Free energy of the lattice gas with at most three particles to a bond on the hyperoctagon lattice

The infinite hyperoctagon lattice has sites A, B, C and D in each cell (x,y,z). The bonds are A–B, A–C(1,0,0), A–D(0,0,−1), B–C, B–D, C–D(0,1,0) and their translates, where a bare letter means cell 0. Each site holds n = 0 to 3 particles, and cᵢⱼ is 1 if nᵢ + nⱼ > 3 and otherwise 0. The Boltzmann weight has a factor (1 − cᵢⱼ) for each bond and (3/2)^nᵢ for each site. Z sums these weights on a box of N sites with free boundaries. Bound p = lim (ln Z)/N, which is −βf per site.

Bounds are rounded outwards (lower ones down, upper ones up), and the gaps between them come from the printed numbers.

Label sublattices by x + y + z mod 2, and give the states 0, 1, 2, 3 independent probabilities (4/19, 6/19, 9/19, 0) on A₀, B₁, C₀ and D₀; (2/5, 3/5, 0, 0) on A₁, B₀, C₁ and D₁, which breaks no exclusion. By Gibbs–Bogoliubov, p is at least any state's entropy plus its mean log weight, here 0.8595 + (177/190) ln(3/2), so p ≥ 1.2372.

Order the sites by z, then y, then x, then letter, and write the weight as a product of one factor W per site, which depends on that site and on a few earlier ones, its shield. Summing over the last site turns its W into a number R(shield), and so on backwards, so each site multiplies Z by between min R and max R. Moving a positive factor from some sites in one W to their translates in another leaves p unchanged, and can make R more even. Each site is numbered 0, and its shield 1, 2, … is the first k of its list, but always includes those before the semicolon, with which it interacts.
A: D(0,0,−1); C(0,−1,0), A(−1,0,0), C(1,−1,0), D(1,0,−1), D(1,1,−1)
B: A; C(0,−1,0), A(−1,0,0), D(0,1,−1), D(−1,0,0), D(−1,1,−1)
C: B, A(−1,0,0); D(0,1,−1), D(−1,1,−1), C(−1,0,0), D(0,2,−1)
D: B, C(0,−1,0); D(−1,0,0), D(−1,−1,0), C(1,−1,0), D(0,−1,0)
States that break an exclusion within the shield cannot occur, and are left out.

With nothing moved, only the sites that interact with site 0 matter.
A: W = (1 − c₀₁) · (3/2)^n₀, so R(0) = 1 + 3/2 + 9/4 + 27/8 = 65/8, R(1) = 1 + 3/2 + 9/4 = 19/4, R(2) = 1 + 3/2 = 5/2, R(3) = 1.
B: W = (1 − c₀₁) · (3/2)^n₀, so R(0) = 1 + 3/2 + 9/4 + 27/8 = 65/8, R(1) = 1 + 3/2 + 9/4 = 19/4, R(2) = 1 + 3/2 = 5/2, R(3) = 1.
C: W = (1 − c₀₁)(1 − c₀₂) · (3/2)^n₀, so R(00) = 1 + 3/2 + 9/4 + 27/8 = 65/8, R(01) = R(10) = R(11) = 1 + 3/2 + 9/4 = 19/4, R(02) = R(12) = R(20) = R(21) = R(22) = 1 + 3/2 = 5/2, and otherwise R = 1.
D: W = (1 − c₀₁)(1 − c₀₂) · (3/2)^n₀, so R(00) = 1 + 3/2 + 9/4 + 27/8 = 65/8, R(01) = R(10) = R(11) = 1 + 3/2 + 9/4 = 19/4, R(02) = R(12) = R(20) = R(21) = R(22) = 1 + 3/2 = 5/2, and otherwise R = 1.
Hence 1 × 1 × 1 × 1 ≤ e^(4p) ≤ 65/8 × 65/8 × 65/8 × 65/8, and 0.000 ≤ p ≤ 2.095.

At k = 1, move factors from 1 of C to 0 of B; 2 of D to 0 of C; 1 of A to 0 of D; 1 of B to 0 of A; 2 of C to 0 of A and 1 of D to 0 of B.
A: W = (1 − c₀₁) · (3/2)^n₀ · (8/7)^(−n₀² + n₁²) · (11/12)^(n₀²), so R(0) = 1 + 1.203 + 0.931 + 0.464 = 3.598, R(1) = 1.143 + 1.375 + 1.064 = 3.582, R(2) = 1.706 + 2.052 = 3.758, R(3) = 3.326.
B: W = (1 − c₀₁) · (3/2)^n₀ · (11/14)^n₀ · (8/7)^(n₁²) · (9/10)^(n₀²), so R(0) = 1 + 1.061 + 0.911 + 0.634 = 3.606, R(1) = 1.143 + 1.212 + 1.042 = 3.397, R(2) = 1.70596 + 1.80953 ≈ 3.515, R(3) = 3.326.
C: W = (1 − c₀₁)(1 − c₀₂) · (3/2)^n₀ · (14/11)^n₁ · (8/11)^n₀ · (12/11)^(n₂²), so R(00) = 4.579, R(01) = 3.579, R(02) = 2.961, R(03) = 2.188, R(10) = 4.176, R(11) = 4.555, R(12) = 3.769, R(13) = 2.785, R(20) = 3.387, R(21) = 3.695, R(22) = 2.294 + 2.503 = 4.797, R(23) = 3.545, R(30) = 2.062, R(31) = 2.249, R(32) = 2.920, R(33) = 4.511.
D: W = (1 − c₀₁)(1 − c₀₂) · (3/2)^n₀ · (11/8)^n₂ · (7/8)^(n₀²) · (10/9)^(n₁²), so R(00) = 4.646, R(01) = 4.993, R(02) = 4.372, R(03) = 2.600, R(10) = 4.035, R(11) = 5.548, R(12) = 4.858, R(13) = 2.888, R(20) = 3.525, R(21) = 4.846, R(22) = 6.664, R(23) = 3.962, R(30) = 2.581, R(31) = 3.549, R(32) = 4.880, R(33) = 6.710.
Hence, rounding outwards, 3.326 × 3.326 × 2.061 × 2.581 ≤ e^(4p) ≤ 3.759 × 3.607 × 4.797 × 6.711, and 1.018 ≤ p ≤ 1.520.

Next, arbitrary moved factors are optimized for each side separately, the lower one by a local search. The upper bound is then the Markov entropy decomposition, which replaces the entropy per site by that of a site given its shield. Gaps are relative to Δ ≈ 1.35, the midpoint of the best bounds.
k | shield states | p ≥ | p ≤ | gap/Δ | time
1 | 40 | 1.323 | 1.436 | 8.4% | 0.1 s
2 | 64 | 1.335 | 1.398 | 4.7% | 0.2 s
3 | 256 | 1.347 | 1.359 | 0.89% | 0.3 s
4 | 1,024 | 1.3479 | 1.3568 | 0.66% | 0.6 s
5 | 4,096 | 1.3501 | 1.3533 | 0.24% | 3 s
6 | 16,384 | 1.3506 | 1.3529 | 0.17% | 25 s

The Bethe approximation, 1.3516, is not excluded by the bounds. At k = 3, the upper bound is 2.095 with nothing moved, 1.436 with one-site factors, 1.360 with pairs and 1.359 with triples, as with all factors.

The local distribution that attains the k = 6 upper bound has, uncertified, ⟨nᵢ⟩ = 0.926, against 0.932 in the product state. With the weight (3/2)^(nᵢ) changed to w^(nᵢ), the bounds on p are these.
w | product state ≥ | k = 3 ≥ | k = 3 ≤
8/7 | 1.000 | 1.1110 | 1.1165
5/4 | 1.074 | 1.1865 | 1.1934
4/3 | 1.130 | 1.2424 | 1.2506
3/2 | 1.237 | 1.347 | 1.359
5/3 | 1.337 | 1.445 | 1.460
2 | 1.522 | 1.618 | 1.642
3 | 1.975 | 2.027 | 2.083